Weighted cluster bounds for the t–J model on the square lattice at n = 3/8

Spin-½ electrons move on an infinite two-dimensional lattice, and the operators c are projected so that no site is doubly occupied. The bond vectors, in the lattice basis, are (1,0), (0,1). Each site has four bonds.

  H = Σ_bonds [−t T_ij + J(S_i·S_j − (1/4) n_i n_j)],

with T_ij = Σ_σ (c†_iσ c_jσ + h.c.), n_i = n_i↑ + n_i↓ and S_i the spin at i. Here t = 1 and J = 0.2. There are n = 3/8 electrons per site, and e is the ground-state energy per site. How well do clusters of 2 to 10 sites bound e from below?

Bounds are rounded outwards (lower ones down, upper ones up). Unless stated otherwise, gaps and percentages come from the printed numbers.

Single bonds. First write H as a sum of two-site operators h.
  2 per cell: h = −T_12 + 0.2 S_1·S_2 − 0.05 n_1 n_2. With N = 0 to 2 electrons the lowest levels are 0, −1 and −0.2.
A bond holds N = 3/4 on average, and the cheapest mixture has N = 0 and 1, with weights 1/4 and 3/4, so e ≥ 2 × [1/4 × (0) + 3/4 × (−1)] = −1.5000.

Upper bounds come from trial states. Uncorrelated sites, filled at random, have energy −9/640. A Fermi sea with one fixed spin direction on each site (a net spin of 0.19 per site) gives e ≤ −0.7790. Separate strips holding 7/8 of the bonds, in matrix-product states of bond dimension 120, give e ≤ −0.8234. A gap is the distance from a lower bound to −0.8234, relative to the energy −9/640 + 0.8234 ≈ 0.8093 gained over the uncorrelated sites.

Anderson's clusters. Averaging a ground state over the lattice's symmetries keeps its energy and gives equivalent terms equal means. So if a cluster operator h has the same total coefficient, for each type of term, as one cell of H − μ Σ n_i, then e − 0.375μ = ⟨h⟩, which is at least the lowest level λ of h over all sectors of particle number and Sᶻ. Each bound has its own best μ, and a cluster's means refer to a mixture of the lowest states of h with the right density. The table gives the lower bound on e when each total is shared equally, and when the shares are optimized. Sites are named by position, so 10 is the site at (1,0).
row | sites | shape | bonds | largest sector | equal weights | optimized | gap | seconds
(a) | 00 01 10 | path | 2 | 6 | −1.4272 | −1.3791 | 69% | <0.1
(b) | 00 01 10 11 | 4-ring | 4 | 12 | −1.2326 | −1.2326 | 51% | <0.1
(c) | 00 01 02 11 | star | 3 | 12 | −1.2782 | −1.2307 | 50% | <0.1
(d) | 00 01 02 10 11 | 4-ring, one dangling site | 5 | 30 | −1.2600 | −1.2182 | 49% | <0.1
(e) | 01 10 11 12 21 | star | 4 | 30 | −1.2413 | −1.1921 | 46% | <0.1
(f) | 00 01 02 10 11 12 | two 4-rings | 7 | 90 | −1.1700 | −1.1440 | 40% | <0.1
(g) | 01 02 10 11 12 21 | 4-ring, two dangling sites | 6 | 90 | −1.2088 | −1.1453 | 40% | 0.1
(h) | 00 01 02 10 11 12 21 | two 4-rings, one dangling site | 8 | 210 | −1.1325 | −1.0759 | 31% | 0.3
(i) | 00 01 02 10 11 12 20 21 | three 4-rings | 10 | 560 | −1.1105 | −1.0554 | 29% | 0.6
(j) | 01 02 10 11 12 13 21 22 | two 4-rings, two dangling sites | 9 | 560 | −1.1095 | −1.0374 | 26% | 0.5
(k) | 00 01 02 10 11 12 20 21 22 | four 4-rings | 12 | 1680 | −1.0491 | −1.0241 | 25% | 0.6
(l) | 01 02 03 10 11 12 13 21 22 | three 4-rings, one dangling site | 11 | 1680 | −1.0908 | −1.0301 | 26% | 3
(m) | 01 02 03 10 11 12 13 21 22 23 | four 4-rings, one dangling site | 13 | 4200 | −1.0639 | −1.0151 | 24% | 7
(n) | 01 02 10 11 12 13 20 21 22 31 | three 4-rings, two dangling sites | 12 | 4200 | −1.0941 | −1.0183 | 24% | 8
With equal weights (d), (e), (m) and (n) each lose to some smaller cluster. Optimized, (j) with 8 sites beats every equal-weight row. At equal size, optimized (c) beats (b), (e) beats (d) and (j) beats (i) despite having fewer bonds.

Number the sites as listed, from 1. Row (a) has bonds 12 13. Its optimized weights, at μ = −0.99, round to
  h = −2(T_12 + T_13)/2 + 0.4(S_1·S_2 + S_1·S_3)/2 − 0.1(n_1 n_2 + n_1 n_3)/2 + 0.83 n_1 + 0.16(n_2 + n_3)/2.
With 0, 1, 2, … electrons the lowest levels are about 0.00, −1.008, −1.006, 0.69. The proved minimum gives e ≥ −1.0081 − 0.99 × 0.375 ≥ −1.3794. A separate certificate, not shown, has less rounded coefficients, and its own minimum over all particle numbers gives −1.3791.

Row (e) has bonds 13 23 34 35. Its optimized weights, at μ = −1.96, round to
  h = −2(T_13 + T_23 + T_34 + T_35)/4 + 0.4(S_1·S_3 + S_2·S_3 + S_3·S_4 + S_3·S_5)/4 − 0.1(n_1 n_3 + n_2 n_3 + n_3 n_4 + n_3 n_5)/4 + 1.01(n_1 + n_2 + n_4 + n_5)/4 + 0.95 n_3.
The levels are about 0.00, −0.458, −0.457, −0.11, 0.25, 1.71. The proved minimum gives e ≥ −0.4579 − 1.96 × 0.375 = −1.1929. A separate certificate with less rounded coefficients gives −1.1921.

Row (f) has bonds 12 14 23 25 36 45 56. Its optimized weights, at μ = −0.48, round to
  h = −1.25(T_12 + T_23 + T_45 + T_56)/4 − 0.33(T_14 + T_36)/2 − 0.42 T_25 + 0.82(S_1·S_2 + S_2·S_3 + S_4·S_5 + S_5·S_6)/4 − 0.42 S_2·S_5 + 0.17(n_1 n_2 + n_2 n_3 + n_4 n_5 + n_5 n_6)/4 − 0.06(n_1 n_4 + n_3 n_6)/2 − 0.21 n_2 n_5 + 0.04(n_1 + n_3 + n_4 + n_6)/4 + 0.44(n_2 + n_5)/2.
The levels are about 0.00, −0.62, −0.964, −0.964, −0.919, −0.61, −0.08. The proved minimum gives e ≥ −0.9642 − 0.48 × 0.375 = −1.1442. A separate certificate with less rounded coefficients gives −1.1440.

Row (k) has bonds 12 14 23 25 36 45 47 56 58 69 78 89. In its certificate, at μ = −1.09, h is the sum over rows of the coefficient times the average of the operators.
operators | equal share | mean at equal shares (uncertified) | optimized coefficient, rounded
T_ij, total −2:
  T_12, T_14, T_23, T_36, T_47, T_69, T_78, T_89 | 2/3 | 0.54 | −0.92
  T_25, T_45, T_56, T_58 | 1/3 | 0.46 | −1.08
S_i·S_j, total 0.4:
  S_1·S_2, S_1·S_4, S_2·S_3, S_3·S_6, S_4·S_7, S_6·S_9, S_7·S_8, S_8·S_9 | 2/3 | −0.02 | 0.53
  S_2·S_5, S_4·S_5, S_5·S_6, S_5·S_8 | 1/3 | −0.04 | −0.13
n_i n_j, total −0.1:
  n_1 n_2, n_1 n_4, n_2 n_3, n_3 n_6, n_4 n_7, n_6 n_9, n_7 n_8, n_8 n_9 | 2/3 | 0.07 | −0.18
  n_2 n_5, n_4 n_5, n_5 n_6, n_5 n_8 | 1/3 | 0.12 | 0.08
n_i, total 1.09:
  n_1, n_3, n_7, n_9 | 4/9 | 0.34 | 0.33
  n_2, n_4, n_6, n_8 | 4/9 | 0.41 | 0.51
  n_5 | 1/9 | 0.39 | 0.25
The levels are about 0.00, −0.42, −0.605, −0.615, −0.616, −0.54, −0.44, −0.23, −0.01, 0.73. The proved minimum gives e ≥ −0.6156 − 1.09 × 0.375 ≥ −1.0244. A separate certificate with less rounded coefficients gives −1.0241. Equal weights let ⟨T_12⟩ exceed ⟨T_25⟩ by 0.08, and the optimum brings both to about 0.50.

Reweighting (k) gains 0.0250, or 11% of its gap at equal weights. By the unrounded bounds of separate runs, reweighting only T_ij gives 39% of that gain, only n_i n_j gives 26%, only S_i·S_j gives 19% and only n_i gives 13%. Reweighting all but T_ij gives 60%, all but n_i n_j gives over 99%, all but S_i·S_j gives 96% and all but n_i gives 95%.

The gap 0.2007 of (k) splits among the terms of H by the difference of their uncertified means:
term | coefficient per site | mean in the bound | in the best trial state | part of the gap
T_ij | −2 | 0.5015 | 0.4013 | 0.2004
S_i·S_j | 0.4 | −0.0306 | −0.0263 | 0.0017
n_i n_j | −0.1 | 0.0887 | 0.1037 | −0.0015
These approximate parts add up to 0.2006.

Result: −1.0151 ≤ e ≤ −0.8234, a gap of 24%. The lower bound comes from row (m), by a separate certificate that is not shown. The best mean-field energy found, −0.7790, is too high by 0.0444 to 0.2361.